Bounds on the spin states of a ligand-bridged chain of ions of spin 1/2, 1 and 1/2, with an extra electron

The cluster has six orbitals and nine electrons, with model parameters in eV:
- ions A and C: orbital d₁ at ε = −5; U = 8
- ligands L and M: orbital p at ε = −3; U = 3
- ion B: orbitals d₁ and d₂ at ε = −11; U = 8, J = 1
Each atom has Σ εᵢnᵢ + U Σ nᵢ↑nᵢ↓, plus Kanamori's (U − 5J/2)nᵢnⱼ − 2J Sᵢ·Sⱼ + J(c†ᵢ↑c†ᵢ↓cⱼ↓cⱼ↑ + h.c.) for each pair of its orbitals. The hopping −t Σσ (c†ᵢσ cⱼσ + h.c.) has t = 0.8 for A(d₁)–L(p), B(d₁)–L(p), B(d₁)–M(p) and C(d₁)–M(p).

E(S) is this finite model's lowest energy with total spin S, measured from −30 eV, the rounded minimum without hopping. Which spin is lowest, and how much of the Hilbert space does a proof need?

Bounds are rounded outwards (lower ones down, upper ones up, after a tiny safety margin that can shift even round values). Unless stated otherwise, differences and percentages come from the printed numbers, and those marked ≤ are rounded up.

Write n(s) for an atom with n electrons and spin s. The atomic multiplets used below are
- A and C: 0(0) at 0; 1(1/2) at −5; 2(0) at −2
- L and M: 0(0) at 0; 1(1/2) at −3; 2(0) at −3
- B: 1(1/2) at −11; 2(1) at −17; 2(0) at −15; 3(1/2) at −14

Sort the states of spin S into classes by the multiplet on each atom, merging classes that differ by a symmetry of the bond pattern. If a state's parts have lengths xₖ, then ⟨H⟩ ≥ Σ fₖxₖ² − 2Σ τₖₗxₖxₗ, where fₖ is class k's atomic energy and τₖₗ, for l < k, is the norm of the hopping between two classes. So this comparison matrix's lowest eigenvalue bounds E(S) from below. H also conserves the parity of the electron count in each of {A(d₁), L(p), B(d₁), M(p), C(d₁)} and B(d₂), so each parity sector can have its own matrix, and E(S) is at least the least of their bounds. Numerically a lowest state lies in (even, odd) for S = 1/2 and 3/2. There the matrix has 11 classes for S = 1/2 and six classes for S = 3/2.

class | A L B M C | f | τ to earlier rows, S = 1/2 | τ to earlier rows, S = 3/2 | x² at the bound, S = 3/2 | true weight
1 | 1(1/2) 2(0) 3(1/2) 2(0) 1(1/2) | 0 | – | – | 0.272 | 0.272
2 | 2(0) 2(0) 2(1) 2(0) 1(1/2) | 0 | – | – | 0.544 | 0.544
3 | 2(0) 2(0) 2(0) 2(0) 1(1/2) | 2 | – | no such state | – | –
4 | 2(0) 1(1/2) 3(1/2) 2(0) 1(1/2) | 3 | 1.13 to 1, 0.800 to 2, 0.800 to 3 | 1.13 to 1, 0.800 to 2 | 0.117 | 0.117
5 | 2(0) 2(0) 2(1) 1(1/2) 2(0) | 3 | 0.800 to 2 | 0.800 to 2 | 0.034 | 0.034
6 | 2(0) 2(0) 3(1/2) 1(1/2) 1(1/2) | 3 | 0.800 to 2, 0.800 to 3 | 0.800 to 2 | 0.025 | 0.025
7 | 2(0) 2(0) 2(0) 1(1/2) 2(0) | 5 | 0.800 to 3 | no such state | – | –
8 | 2(0) 1(1/2) 3(1/2) 1(1/2) 2(0) | 6 | 1.13 to 4, 0.980 to 5, 0.980 to 7 | 1.13 to 4, 1.13 to 5 | 0.008 | 0.008
9 | 2(0) 2(0) 3(1/2) 2(0) 0(0) | 8 | 1.13 to 6 | no such state | – | –
10 | 2(0) 2(0) 1(1/2) 2(0) 2(0) | 9 | 1.39 to 5, 0.800 to 7 | no such state | – | –
11 | 2(0) 2(0) 3(1/2) 0(0) 2(0) | 9 | 0.980 to 5, 1.13 to 6, 0.566 to 7 | no such state | – | –

With their entries unrounded, the matrices' lowest eigenvalues are at least −0.84110 and −0.74206. Next, keep all states below a cut in f. Alone they give an upper bound. Keeping their coupling to the rest, whose own block is replaced by floors from its comparison matrix, gives a lower bound. For S = 3/2 the cuts keep 4, 4, 14 and 18 of 20 states. The last row is a verified diagonalization, and the others took 0.2 s in all.

method | E(1/2) | E(3/2)
classes by charge alone | ≥ −1.1369 | ≥ −0.8072
classes by multiplet | ≥ −0.9775 | ≥ −0.8072
classes by multiplet and parity | ≥ −0.8411 | ≥ −0.7421
cut at 1 eV | [−0.842, 0.001] | [−0.743, 0.001]
cut at 3 eV | [−0.842, 0.001] | [−0.743, 0.001]
cut at 6 eV | [−0.7373, −0.6690] | [−0.7421, −0.6931]
cut at 10 eV | [−0.7373, −0.7372] | [−0.7421, −0.7420]
all states | [−0.73728, −0.73727] | [−0.74206, −0.74205]

For S = 3/2 the multiplet bound in the sector shown is tight to 10⁻⁶ eV before rounding. The ground state is a quartet, and the doublet is 4.77 to 4.79 meV higher. Given its upper bound, the rows down to the cut at 6 eV already exclude the other spin shown. Comparing the bounds by multiplet and parity with each other would wrongly favour S = 1/2.

With every hopping scaled, the bound by multiplet and parity and a numerical eigenvector give these brackets.

factor | E(1/2) | E(3/2) | width/|E(3/2)|
0.25 | [−0.0534, −0.0505] | [−0.05276, −0.05275] | ≤0.02%
0.5 | [−0.214, −0.197] | [−0.20469, −0.20468] | ≤0.01%
1.5 | [−1.791, −1.525] | [−1.48414, −1.48413] | ≤0.01%
2 | [−2.938, −2.535] | [−2.34437, −2.34436] | ≤0.01%